Free energy of an eight-vertex model on the square lattice

Each edge of the infinite square lattice is empty (0) or carries a bond (1). A vertex has Boltzmann weight 2 with no bond; 1 with two bonds in line, two bonds at a right angle or four bonds; and is otherwise forbidden. Bound κ = lim Z^(1/N), where Z sums these weights on a rectangle of N vertices, with the outgoing edges free. The free energy per vertex is −kT ln κ.

Bounds are rounded outwards (lower ones down, upper ones up). Gaps and percentages come from the printed numbers.

Let λₙ and μₙ be the growth factors of Z per row on an open strip and on a cylinder, with rows of n vertices. Building Z column by column instead uses a matrix S that is symmetric, because the weights are mirror symmetric. Rayleigh's principle for S, with half of a strip as trial vector, gives κ^(n−m) ≥ λₙ/λₘ for even m < n, and tr Sⁿ gives κⁿ ≤ μₙ for even n (Calkin–Wilf).

Each growth factor is the top eigenvalue of a transfer matrix T, in which a row stands for the n edges that lead to the next. Rows equivalent under spatial symmetry form one class. Entry (i, j) sums the weights of all rows of class j that can follow one of class i. Rows that are forbidden, or that nothing can follow, are left out.

With no vertices a row is one free edge, so λ₀ = 2.
Strip of 1, on 0, 1: T = [3 2; 2 2], so λ₁ = (5 + √17)/2 ≈ 4.5616.
Strip of 2, on 00, 01, 11: T = [5 6 2; 3 5 2; 2 4 2] has the characteristic factor x³ − 12x² + 15x − 2, so λ₂ ≈ 10.603.
Cylinder of 2, joined both ways round, on 00, 01, 11: T = [5 0 2; 0 5 0; 2 0 2], so μ₂ = 6.
Strip of 3, on 000, 001, 010, 011, 101, 111: T = [9 10 4 6 3 2; 5 8 3 5 3 2; 4 6 5 6 2 2; 3 5 3 5 2 2; 3 6 2 4 3 2; 2 4 2 4 2 2] maps (26, 19, 18, 14, 14, 11) to (644, 470, 442, 347, 348, 270), so 270/11 ≤ λ₃ ≤ 348/14. Numerically, λ₃ ≈ 24.730.
Cylinder of 3, on 000, 001, 011, 111: T = [9 0 9 0; 0 11 0 2; 3 0 7 0; 0 6 0 2] has the characteristic factor x² − 16x + 36, so μ₃ = 8 + 2√7 ≈ 13.292.
Strip of 4, on 0000, 0001, 0010, 0011, 0101, 0110, 0111, 1001, 1011, 1111: T = [17 18 12 10 8 5 6 5 6 2; 9 14 9 8 7 3 5 5 6 2; 6 9 14 8 8 4 6 3 5 2; 5 8 8 7 6 3 5 3 5 2; 4 7 8 6 7 3 5 3 5 2; 5 6 8 6 6 5 6 2 4 2; 3 5 6 5 5 3 5 2 4 2; 5 10 6 6 6 2 4 5 6 2; 3 6 5 5 5 2 4 3 5 2; 2 4 4 4 4 2 4 2 4 2] maps (36, 26, 24, 19, 18, 18, 14, 19, 14, 11) to (2077, 1507, 1387, 1094, 1031, 1040, 807, 1099, 810, 628), so 628/11 ≤ λ₄ ≤ 1507/26. Numerically, λ₄ ≈ 57.720.
Cylinder of 4, on 0000, 0001, 0011, 0101, 0111, 1111: T = [17 0 20 8 0 2; 0 23 0 0 11 0; 5 0 13 6 0 2; 4 0 12 7 0 2; 0 11 0 0 9 0; 2 0 8 4 0 2] has the characteristic factor x⁴ − 39x³ + 273x² − 333x + 106, so μ₄ ≈ 30.367.
Cylinder of 6, on 000000, 000001, 000011, 000101, 000111, 001001, 001011, 001111, 010101, 010111, 011011, 011111, 111111: T = [65 0 102 60 0 24 0 30 0 24 15 0 2; 0 95 0 0 41 0 70 0 10 0 0 17 0; 17 0 50 38 0 17 0 23 0 20 11 0 2; 10 0 38 44 0 22 0 22 0 22 10 0 2; 0 41 0 0 27 0 46 0 7 0 0 15 0; 8 0 34 44 0 27 0 22 0 22 10 0 2; 0 35 0 0 23 0 49 0 8 0 0 15 0; 5 0 23 22 0 11 0 17 0 16 8 0 2; 0 30 0 0 21 0 48 0 11 0 0 15 0; 4 0 20 22 0 11 0 16 0 17 8 0 2; 5 0 22 20 0 10 0 16 0 16 9 0 2; 0 17 0 0 15 0 30 0 5 0 0 13 0; 2 0 12 12 0 6 0 12 0 12 6 0 2], so μ₆ ≈ 162.95.

Each eigenvalue lies between a Rayleigh quotient and the largest ratio (Tv)ᵢ/vᵢ of a positive vector (Collatz–Wielandt), and what follows uses those enclosures unrounded, or the exact values. The table skips some odd n, takes the best m, and gives the least gap so far in ln κ over the estimated entropy, Δ ≈ 0.58 per vertex.
n | m | κ ≥ | κ ≤ | gap/Δ | time
1 | 0 | 2.2807 | – | – | <0.01 s
2 | 0 | 2.3025 | 2.4495 | 11% | <0.01 s
3 | 2 | 2.3323 | – | 8.5% | <0.01 s
4 | 2 | 2.3331 | 2.3475 | 1.1% | <0.01 s
5 | 4 | 2.3344 | – | 0.96% | <0.01 s
6 | 4 | 2.3344 | 2.3371 | 0.20% | <0.01 s
8 | 6 | 2.33455 | 2.33517 | 0.046% | <0.01 s
10 | 8 | 2.33455 | 2.33472 | 0.013% | <0.01 s
12 | 10 | 2.334560 | 2.334605 | 0.0033% | 0.03 s
14 | 12 | 2.334560 | 2.334574 | 0.0010% | 0.1 s
16 | 14 | 2.3345602 | 2.3345643 | 0.00030% | 0.5 s

In ln κ, the row n = 4 lies 0.11% of Δ below the best lower bound and 0.95% above the best upper one, whereas the naive λ₄^(1/4) = 2.756 lies 29% above the upper.

Altogether 0.8478235 ≤ ln κ ≤ 0.8478253. Averaging each vertex weight independently, like Pauling, gives κ ≈ 4 × 9/16 = 2.2500, whose logarithm lies 6.4% of Δ below the lower bound.